Ground-state bootstrap of a circuit of six Josephson junctions on three islands

Superconducting islands 1, 2 and 3 and the ground, 0, are joined by the junctions 1–0, 1–2 (flux phase π), 1–3 (flux phase π), 2–0, 2–3 (flux phase π) and 3–0. A junction of the default area, 1, has capacitance C and Josephson energy 6, in units of e²/2C. A further capacitance 2C joins 1–0. H = 4nᵀc⁻¹n + V, where c is the capacitance matrix in units of C, nⱼ = −i ∂/∂φⱼ counts Cooper pairs, with no cut-off, and
  V = −6 cos φ₁ − 6 cos φ₂ − 6 cos φ₃ + 6 cos(φ₁ − φ₃) + 6 cos(φ₁ − φ₂) + 6 cos(φ₂ − φ₃).
Bound the ground energy E₀ on both sides.

Bounds, including derived ones, are rounded outwards (lower ones down, upper ones up). Gaps and growth factors come from the printed numbers.

Here c = [5, −1, −1; −1, 3, −1; −1, −1, 3], so the charging energy is n₁² + n₁n₂ + n₁n₃ + 1.75n₂² + 1.5n₂n₃ + 1.75n₃². The ground state is invariant under (φ₁, φ₂, φ₃) → (−φ₁, −φ₂, −φ₃) and (φ₂, φ₃) → (φ₃, φ₂). For an angle θ, write i[H, θ] = 2κm with [θ, m] = i, and V′ = i[m, V]. The stationarity of m sin tθ is the recursion 2κt⟨m cos tθ m⟩ = ⟨V′ sin tθ⟩ − ½κt³⟨cos tθ⟩. For instance, at t = 1:
  θ = φ₁: κ = 1, m = n₁ + 0.5n₂ + 0.5n₃, V′ = 6 sin φ₁ + 3 sin φ₂ + 3 sin φ₃ − 3 sin(φ₁ − φ₃) − 3 sin(φ₁ − φ₂)
    ⟨m cos θ m⟩ = 1.5 − 0.25⟨cos φ₁⟩ − 0.75⟨cos φ₂⟩ − 0.75⟨cos φ₃⟩ − 1.5⟨cos 2φ₁⟩ − 0.75⟨cos(φ₁ + φ₂)⟩ − 0.75⟨cos(φ₁ + φ₃)⟩ + 0.75⟨cos(φ₁ − φ₃)⟩ + 0.75⟨cos(φ₁ − φ₂)⟩ + 0.75⟨cos(2φ₁ − φ₃)⟩ + 0.75⟨cos(2φ₁ − φ₂)⟩
  θ = φ₁ − φ₃: κ = 1.75, m = (2n₁ − n₂ − 5n₃)/7, V′ = (12 sin φ₁ − 6 sin φ₂ − 30 sin φ₃ − 42 sin(φ₁ − φ₃) − 18 sin(φ₁ − φ₂) − 24 sin(φ₂ − φ₃))/7
    ⟨m cos θ m⟩ = (−168 + 120⟨cos φ₁⟩ + 48⟨cos φ₃⟩ − 49⟨cos(φ₁ − φ₃)⟩ − 96⟨cos(φ₁ − φ₂)⟩ − 72⟨cos(φ₂ − φ₃)⟩ − 48⟨cos(2φ₁ − φ₃)⟩ + 24⟨cos(φ₁ + φ₂ − φ₃)⟩ − 120⟨cos(φ₁ − 2φ₃)⟩ − 24⟨cos(φ₁ − φ₂ − φ₃)⟩ + 168⟨cos(2φ₁ − 2φ₃)⟩ + 72⟨cos(2φ₁ − φ₂ − φ₃)⟩ + 96⟨cos(φ₁ + φ₂ − 2φ₃)⟩)/196

For a real periodic F, H is the local energy ε = (H exp F)/exp F plus a positive form in the operators ∂ⱼ − ∂ⱼF. Take
  F = cos φ₁ + 0.8 cos φ₂ + 0.8 cos φ₃ − 0.8 cos(φ₁ − φ₃) − 0.8 cos(φ₁ − φ₂) − 0.9 cos(φ₂ − φ₃)
  ∂₁F = −sin φ₁ + 0.8 sin(φ₁ − φ₃) + 0.8 sin(φ₁ − φ₂)
  ∂₂F = −0.8 sin φ₂ − 0.8 sin(φ₁ − φ₂) + 0.9 sin(φ₂ − φ₃)
  ∂₃F = −0.8 sin φ₃ − 0.8 sin(φ₁ − φ₃) − 0.9 sin(φ₂ − φ₃)
  ε = −3.55 − 3.4 cos φ₁ − 3.48 cos φ₂ − 3.48 cos φ₃ + 0.5 cos 2φ₁ + 0.4 cos(φ₁ + φ₂) + 0.4 cos(φ₁ + φ₃) + 3.48 cos(φ₁ − φ₃) + 3.48 cos(φ₁ − φ₂) + 0.56 cos 2φ₂ + 0.48 cos(φ₂ + φ₃) + 3.24 cos(φ₂ − φ₃) + 0.56 cos 2φ₃ − 0.4 cos(2φ₁ − φ₃) − 0.4 cos(2φ₁ − φ₂) + 0.16 cos(φ₁ + φ₂ − φ₃) − 0.8 cos(φ₁ − 2φ₃) + 0.16 cos(φ₁ − φ₂ + φ₃) − 0.32 cos(φ₁ − φ₂ − φ₃) − 0.8 cos(φ₁ − 2φ₂) − 0.72 cos(2φ₂ − φ₃) − 0.72 cos(φ₂ − 2φ₃) + 0.56 cos(2φ₁ − 2φ₃) + 0.48 cos(2φ₁ − φ₂ − φ₃) + 0.56 cos(2φ₁ − 2φ₂) + 0.72 cos(φ₁ + φ₂ − 2φ₃) + 0.72 cos(φ₁ − 2φ₂ + φ₃) + 0.81 cos(2φ₂ − 2φ₃)
A sum of squares proves ε ≥ −9.32, so E₀ ≥ −9.32.

At level L, an operator O combines products of up to L of V's exponentials, and of up to L − 1 with one nⱼ. Every state has ⟨O†O⟩ ≥ 0, and the ground state is stationary and has ⟨O†[H, O]⟩ ≥ 0 too. The least and greatest ⟨H⟩ that they allow bound E₀, by exactly checked semidefinite duals. The gap is from the lower bound to the best trial energy, relative to the zero-point energy, E₀ − min V ≈ 3.53.

L | operators | lower, from ⟨O†O⟩ alone | lower | upper | gap | seconds
1 | 16 | −9.23 | −9.19 | none | 0.20 | 0.09
2 | 94 | −8.503 | −8.483 | −6.96 | 0.0040 | 4

Trial states give E₀ ≤ −6.30 (a product state) and E₀ ≤ −8.469 (all |nⱼ| ≤ 9). With constraints left out at level 2:

restriction | lower | distance from the best trial energy grows by
only multiples of one term's angle | −8.543 | ×5.3
⟨O†[H, O]⟩ ≥ 0 only at level 1, stationarity kept | −8.499 | ×2.1
no product of two exponentials | −8.62 | ×11
no new operator uses φ₂ or φ₃ | −8.524 | ×3.9
no new operator uses φ₂ − φ₃ | −8.513 | ×3.1

The constraints bound other means too. The last two columns are uncertified.

mean of | certified at level 2, with ⟨H⟩ ≤ the trial energy | an optimum of ⟨O†O⟩ ≥ 0 at level 1 | product state
cos φ₁ | [0.48, 0.72] | 0.51 | 0.84
cos(φ₁ − φ₂) | [−0.20, −0.08] | −0.20 | −0.0074
cos φ₂ | [0.08, 0.20] | 0.20 | 0.0051
cos(φ₂ − φ₃) | [−0.65, −0.41] | −0.44 | −0.60
n₁² | [0.563, 0.650] | 0.43 | 0.73
n₁n₂ | [−0.103, −0.043] | −0.081 | 0 within 10⁻⁴
n₃² | [0.450, 0.490] | 0.36 | 0.50

O = −cos φ₂ + cos φ₃ + cos(φ₁ − φ₃) − cos(φ₁ − φ₂) has zero mean, ⟨O[H, O]⟩ ≤ 6.148 and ⟨O²⟩ ≥ 5.379, so E₁ − E₀ ≤ 1.143 (diagonalization gives 0.794). With a flux phase of 0 on junction 2–3 instead, level 2 and a trial state put E₀ in [−16.9505, −16.9455], lower by at least 8.46.